A screened interlayer exciton

For layers 0.25 apart with screening length r₀ = 1, the attraction is modelled as v = ∫₀^∞ e^(−t) dt/√(r² + 0.0625 + t²). In excitonic units the relative motion in the continuum plane has H = −½∇² + V, with V = −v. Enclose E, the lowest level with angular momentum m = 1.

Bounds are rounded outwards (lower ones down, upper ones up), and coefficients so as to lower each tangent and raise the parabola. Gaps and percentages come from the printed numbers.

On radial functions, with measure r dr, H = −½(d²/dr² + (1/r)d/dr) + 0.5/r² + V. Near 0, v ≈ 1.712, and far out v ≈ 1/r − (33/32)/r³. Since V ≥ −1/r, the Coulomb level with no nodes, n = 3/2, gives E ≥ −1²/(2·1.5²) = −2/9. V is convex in 1/r, so it lies above its tangent at r = 2.9, −0.0373 − 0.8161/r. Hence E ≥ −0.0373 − 0.8161²/(2·1.5²) ≥ −0.1854. V is concave in r², so it lies below the parabola −0.3133 + 0.004928r² that touches at r = 4.5. Its frequency is ω = √0.009856, so E ≤ −0.3133 + 2ω ≤ −0.1147.

The positive function ψ = r (r + 0.55)^(0.286) exp(−0.586r) has
  Hψ/ψ = V − 0.171698 + 0.099/r + 0.947596/(r + 0.55) + 0.102102/(r + 0.55)².
Interval arithmetic shows that this exceeds −0.174 everywhere, so by Barta's theorem E does too.
Some values, each from the unrounded v:
r | r·v | V | tangent | parabola | Hψ/ψ
0.1 | 0.165 | −1.65 | −8.20 | −0.313 | 0.866
0.4 | 0.490 | −1.23 | −2.08 | −0.313 | −0.0390
1 | 0.738 | −0.738 | −0.853 | −0.308 | −0.157
2 | 0.875 | −0.438 | −0.445 | −0.294 | −0.173
3 | 0.928 | −0.309 | −0.309 | −0.269 | −0.173
4 | 0.953 | −0.238 | −0.241 | −0.234 | −0.172
6 | 0.976 | −0.163 | −0.173 | −0.136 | −0.171
10 | 0.990 | −0.0990 | −0.119 | 0.180 | −0.170
20 | 0.997 | −0.0499 | −0.0781 | 1.66 | −0.170

Temple's E ≥ ⟨H⟩ − variance/(ρ − ⟨H⟩) needs a floor ρ under all but one level of m = 1. The tangent at r = 6.7, with n = 5/2, gives −0.0053 − 0.9453²/(2·2.5²) ≥ −0.0768. That is used as ρ. The trial φ = r (1 + 0.77r)exp(−0.77r) has Hφ = r (1.1858 − 0.2282665r)exp(−0.77r) + Vφ, so ⟨H⟩ ≈ 0.148225 − 0.317775 = −0.169550, the first term being kinetic, with variance 4.13e-4. Subtracting 4.13e-4/0.0928 gives E ≥ −0.1741.

Lehmann's and Ritz's bounds from r (1 + αr)exp(−αr), with a geometric sequence of α chosen afresh in each row. The moments (uncertified) are Ritz's, and the variance is that of the mixture with the highest Temple bound. Gaps are relative to the binding at the best upper bound.
functions | first α | ratio | ⟨r⟩ | ⟨v⟩ | variance | lower | upper | gap/binding | seconds, given the α
1 | 0.77 | – | 3.51 | 0.318 | 4.1e-4 | −0.1741 | −0.1695 | 0.027 | 0.01
2 | 0.63 | 2 | 3.94 | 0.295 | 4.9e-5 | −0.17122 | −0.17079 | 0.0025 | 0.01
3 | 0.63 | 1.5 | 3.85 | 0.299 | 1.1e-5 | −0.171064 | −0.170979 | 5.0e-4 | 0.01
5 | 0.6 | 1.3 | 3.84 | 0.299 | 6.8e-7 | −0.1709900 | −0.1709862 | 2.2e-5 | 0.02
8 | 0.3 | 1.5 | 3.84 | 0.299 | 3.2e-8 | −0.17098681 | −0.17098650 | 1.8e-6 | 0.02
12 | 0.4 | 1.3 | 3.84 | 0.299 | 1.6e-10 | −0.1709865594 | −0.1709865579 | 8.8e-9 | 0.02

So −0.1709865594 ≤ E ≤ −0.1709865579. Half of the variance comes from r < 2.2 with one function, and from r < 19 with 12. Relative to the binding energy, the earlier lower bounds fall short of the best upper one by 30% (Coulomb), 8.4% (tangent) and 1.8% (Barta).

Some low levels:
m, level | tangent | parabola | lower | upper
0, 1 | −0.671 | −0.328 | −0.49763 | −0.49761
1, 1 | −0.1854 | −0.1147 | −0.17099 | −0.17098
0, 2 | −0.1854 | −0.0542 | −0.12754 | −0.12753
2, 1 | −0.0768 | −0.0542 | −0.07503 | −0.07502
1, 2 | −0.0768 | −0.0309 | −0.06890 | −0.06889
0, 3 | −0.0768 | −0.01992 | −0.05671 | −0.05670
So 2p lies at least 0.0434 below 2s, with which 1/r makes it degenerate. The first two s levels' upper bounds give binding energies in the ratio 3.9, against 9 for 1/r.